The mixture A₄B₄C₂ in a one-dimensional trap, with contact forces

Four bosons A of mass 4, four bosons B of mass 6 and two bosons C of mass 1 move in ℝ, each with p²/2m + ½mx² (ħ = ω = 1). A pair at distance r has V = 0.25δ(r) for AA, V = δ(r) for AB, V = −δ(r) for AC, V = −0.25δ(r) for BB, V = 0.5δ(r) for BC and V = −0.25δ(r) for CC. E is the ground-state energy.

Bounds, including those on the pairs' levels, are rounded outwards (lower ones down, upper ones up). The gap and percentages come from the printed numbers.

The total mass is 16 + 24 + 2 = 42. Post's identity makes H − 1/2 a sum of pair terms ½wp² + ½kr² + V, with k = mm′/42 and w = (m + m′)²/(42mm′). For gδ(r) the lowest level is η√(wk), where 2Γ(¾ − η/2)/Γ(¼ − η/2) = −γ and γ = g/(w³k)^¼.
pair | number | k | w | √(wk) | γ | η | level ≥
AA | 6 | 8/21 | 2/21 | 0.1905 | 1.8562 | 1.0634 | 0.2025
AB | 16 | 4/7 | 25/252 | 0.2381 | 6.507 | 1.3389 | 0.3187
AC | 8 | 2/21 | 25/168 | 0.119048 | −7.5131884 | −28.219574 | −3.3595
BB | 6 | 6/7 | 2/21 | 0.2857 | −1.51554 | −1.0576 | −0.3022
BC | 8 | 1/7 | 7/36 | 0.1667 | 2.777 | 1.1700 | 0.1950
CC | 1 | 1/42 | 2/21 | 0.04762 | −3.7123 | −6.8726 | −0.3273
So E ≥ 0.5 + 6 × 0.2025 + 16 × 0.3187 − 8 × 3.3595 − 6 × 0.3022 + 8 × 0.1950 − 0.3273 = −20.6423.

The internal kinetic energy of A₄, B₄ and C₂ can be reshared, since any normalized mix of pᵢ − P/N, pⱼ − P′/N′ and two species' relative momentum is conjugate to r, with P and P′ their total momenta. A share s from N bosons of total mass M gives like pairs w = 4s/M, and n unlike pairs √w = Σ√(s(N − 1)²/Mn) + √((M + M′)²/42MM′n). A gives 0.063 (was 8/21) to AA, 0.116 (was 4/7) to AB and 0.821 (was 1/21) to AC; B gives 0.227 (was 8/21) to AB, 0.752 (was 4/7) to BB and 0.021 (was 1/21) to BC; C gives 0.923 (was 8/21) to AC, 0.012 (was 4/7) to BC and 0.065 (was 1/21) to CC (0.24 s to optimize).
pair | w, rounded down | √(wk) | γ | η | level ≥
AA | 0.063 × 1/4 ≥ 0.015750 | 0.07746 | 7.1575 | 1.3523 | 0.1047
AB | [√(0.116 × 9/256) + √(0.227 × 3/128) + √(25/4032)]² ≥ 0.046458 | 0.1629 | 11.49 | 1.4054 | 0.2289
AC | [√(0.821 × 9/128) + √(0.923 × 1/16) + √(27/896)]² ≥ 0.42776 | 0.20184 | −3.4032762 | −5.76983 | −1.1646
BB | 0.752 × 1/6 ≥ 0.12533 | 0.3278 | −1.2335 | −0.6389 | −0.2095
BC | [√(0.021 × 3/64) + √(0.012 × 1/16) + √(169/4032)]² ≥ 0.069427 | 0.09959 | 6.013 | 1.3269 | 0.1321
CC | 0.065 × 2 ≥ 0.13000 | 0.055635 | −2.939645 | −4.29244 | −0.2389
Now E ≥ 0.5 + 6 × 0.1047 + 16 × 0.2289 − 8 × 1.1646 − 6 × 0.2095 + 8 × 0.1321 − 0.2389 = −4.9653.

From above take exp(−½Σar²), with a = 0.77 for AA, 0.048 for AB, 1.1 for AC, 2.3 for BB, −0.0096 for BC and 0.25 for CC. A pair has ⟨r²⟩ = (1/2)R and ⟨δ⟩ = 1/√(πR), where R is its resistance in a network of conductances a. Modes within A have stiffness 4 × 0.77 + 4 × 0.048 + 2 × 1.1 = 5.472, within B have stiffness 4 × 0.048 + 4 × 2.3 − 2 × 0.0096 = 9.3728 and within C have stiffness 4 × 1.1 − 4 × 0.0096 + 2 × 0.25 = 4.8616. Energies are rounded up.
pair | R | (1/4)a(1/m + 1/m′) | (1/4)kR | ⟨V⟩ | all such pairs
AA | 2/5.472 ≈ 0.3655 | 0.0963 | 0.0349 | 0.2334 | 2.1876
AB | (3/4)/5.472 + (3/4)/9.3728 + 1/0.6905 ≈ 1.665 | 0.0050 | 0.2379 | 0.4373 | 10.8832
AC | (3/4)/5.472 + (1/2)/4.8616 + 1/8.715 ≈ 0.3547 | 0.3438 | 0.0085 | −0.9473 | −4.7600
BB | 2/9.3728 ≈ 0.2134 | 0.1917 | 0.0458 | −0.3053 | −0.4068
BC | (3/4)/9.3728 + (1/2)/4.8616 + 1/0.6296 ≈ 1.771 | −0.0028 | 0.0633 | 0.2120 | 2.1800
CC | 2/4.8616 ≈ 0.4114 | 0.1250 | 0.0025 | −0.2199 | −0.0924
With the centre of mass, E ≤ 10.4916.

So −4.9653 ≤ E ≤ 10.4916. The gap 15.4569 is 78% of the trial state's Σ|⟨V⟩| = 19.7, and resharing closed 50% of Post's. Gaussians of the unrounded widths overshoot the reshared levels by totals of 1.0462 for AA, 7.2524 for AB, 4.2187 for AC, 0.5810 for BB, 1.2240 for BC and 0.1005 for CC, leaving 1.0341 for the trial state's extra kinetic energy and rounding. Whether E is above the free 5 stays open.

Changing only AB gives:
V for AB | A's share to AB | Post | reshared | upper
−δ(r) | 0.9 | −106.360 | −71.919 | −31.346
0.5δ(r) | 0.093 | −21.140 | −5.174 | 6.699
2δ(r) | 0.132 | −20.348 | −4.839 | 16.746